Proving the ground-state spin of a seven-site cluster with 11 bonds as the repulsion varies

The seven sites have one orbital each, and the 11 bonds are 1–2–…–7, 2–5, 3–5, 3–6, 3–7 and 5–7. The Hamiltonian is H = −t Σ hᵢⱼ + U Σ nᵢ↑nᵢ↓, where hᵢⱼ = Σσ (c†ᵢσ cⱼσ + h.c.) hops along a bond. Here t = 1, so energies are in units of t.

E(S) is the finite model's lowest energy with nine electrons and total spin S. Which spin is lowest at each point of 0.25 ≤ U ≤ 8?

Lower bounds are rounded down, intervals where the spin is proved are rounded inwards, and those that contain a crossing outwards. Percentages come from the printed intervals.

The one-electron levels are −3.650, −1, −0.331, 0.740, 1 (twice) and 2.241, so nine free electrons leave an open shell, with one in the two orbitals at 1. Values on a grid prove nothing in between, but each E is a minimum of functions linear in U, and so is concave. It therefore lies above the chord through any two lower bounds, between their points, and below the straight line ⟨H(U)⟩ of any one trial state, whose slope is that state's number of doubly occupied sites. The lower bounds below come from verified Cholesky factorizations (the numbers of multiplets are 490 for S = 1/2 and 224 for S = 3/2; 1.1 s in all), and the lines from the lowest state at each point, rounded upwards.

U | E(1/2) ≥ | line above E(1/2) | E(3/2) ≥ | line above E(3/2) | other spins ≥
0.25 | −6.7319 | −7.4753 + 2.9739U | −6.5803 | −7.2182 + 2.552U | −4.1499
1 | −4.6839 | −7.16 + 2.4763U | −4.6962 | −7.1685 + 2.4725U | −2.6499
2 | −2.2606 | −7.0068 + 2.3732U | −2.2755 | −7.0166 + 2.3707U | −0.6499
2.5 | −1.0869 | −6.8855 + 2.3195U | −1.1018 | −6.9137 + 2.3249U | 0.3501
3 | 0.0588 | −6.7409 + 2.2666U | 0.0501 | −6.8004 + 2.2836U | 1.3501
3.5 | 1.1823 | −6.6198 + 2.2293U | 1.1825 | −6.682 + 2.2471U | 2.3501
4 | 2.2892 | −6.5076 + 2.1993U | 2.2979 | −6.563 + 2.2153U | 3.3501
5 | 4.4641 | −6.3021 + 2.1533U | 4.4864 | −6.335 + 2.1643U | 5.3501
6 | 6.6001 | −6.1223 + 2.1205U | 6.6310 | −6.1308 + 2.127U | 7.3501
8 | 10.7950 | −5.8338 + 2.0787U | 10.8329 | −5.8041 + 2.0797U | 11.3501

The lines above E(1/2) from U = 6 and 8 meet at U ≈ 6.90191, at a height of 8.5132. The nearest rival chord, under E(3/2), is at 8.5259 there and clears both ends too, so S = 1/2 on that whole interval. Between U = 0.25 and 1, the chord under E(3/2) minus the line −7.4753 + 2.9739U above E(1/2) goes from 0.151525 to −0.1948, which gives S = 1/2 from 0.25 up to 0.57. Between U = 2 and 1, the chord under E(1/2) minus the line −7.0166 + 2.3707U above E(3/2) goes from 0.0146 to −0.0380, which gives S = 3/2 from 2 down to 1.73. The points were chosen one at a time, each near the middle of a long stretch that was still open. Using every interval's chords and the lines from its two ends, they decide this much:

point added | proved | share of the range left open
0.25 and 8 | S = 1/2 on (0.25, 0.45) and (7.78, 8) | 95%
4 | S = 1/2 on (0.25, 0.49), (3.96, 4.12) and (7.33, 8) | 86%
2 | S = 1/2 on (0.25, 0.54), (3.91, 4.12) and (7.33, 8); S = 3/2 on (1.93, 2.15) | 82%
6 | S = 1/2 on (0.25, 0.54), (3.91, 4.25) and (5.35, 8); S = 3/2 on (1.93, 2.15) | 55%
3 | S = 1/2 on (0.25, 0.54), (3.83, 4.25) and (5.35, 8); S = 3/2 on (1.93, 2.28) and (2.77, 3.15) | 47%
1 | S = 1/2 on (0.25, 0.57), (3.83, 4.25) and (5.35, 8); S = 3/2 on (0.96, 1.24), (1.73, 2.28) and (2.77, 3.15) | 41%
5 | S = 1/2 on (0.25, 0.57) and (3.83, 8); S = 3/2 on (0.96, 1.24), (1.73, 2.28) and (2.77, 3.15) | 26%
3.5 | S = 1/2 on (0.25, 0.57) and (3.67, 8); S = 3/2 on (0.96, 1.24), (1.73, 2.28) and (2.77, 3.22) | 23%
2.5 | S = 1/2 on (0.25, 0.57) and (3.67, 8); S = 3/2 on (0.96, 1.24) and (1.73, 3.22) | 17%

The doublet and the quartet cross somewhere in 0.57 ≤ U ≤ 0.96. At U = 1 their lines' slopes are 2.4763 and 2.4725, so raising U favours the quartet. The quartet and the doublet cross somewhere in 3.22 ≤ U ≤ 3.67. At U = 3.5 their lines' slopes are 2.2471 and 2.2293, so raising U favours the doublet.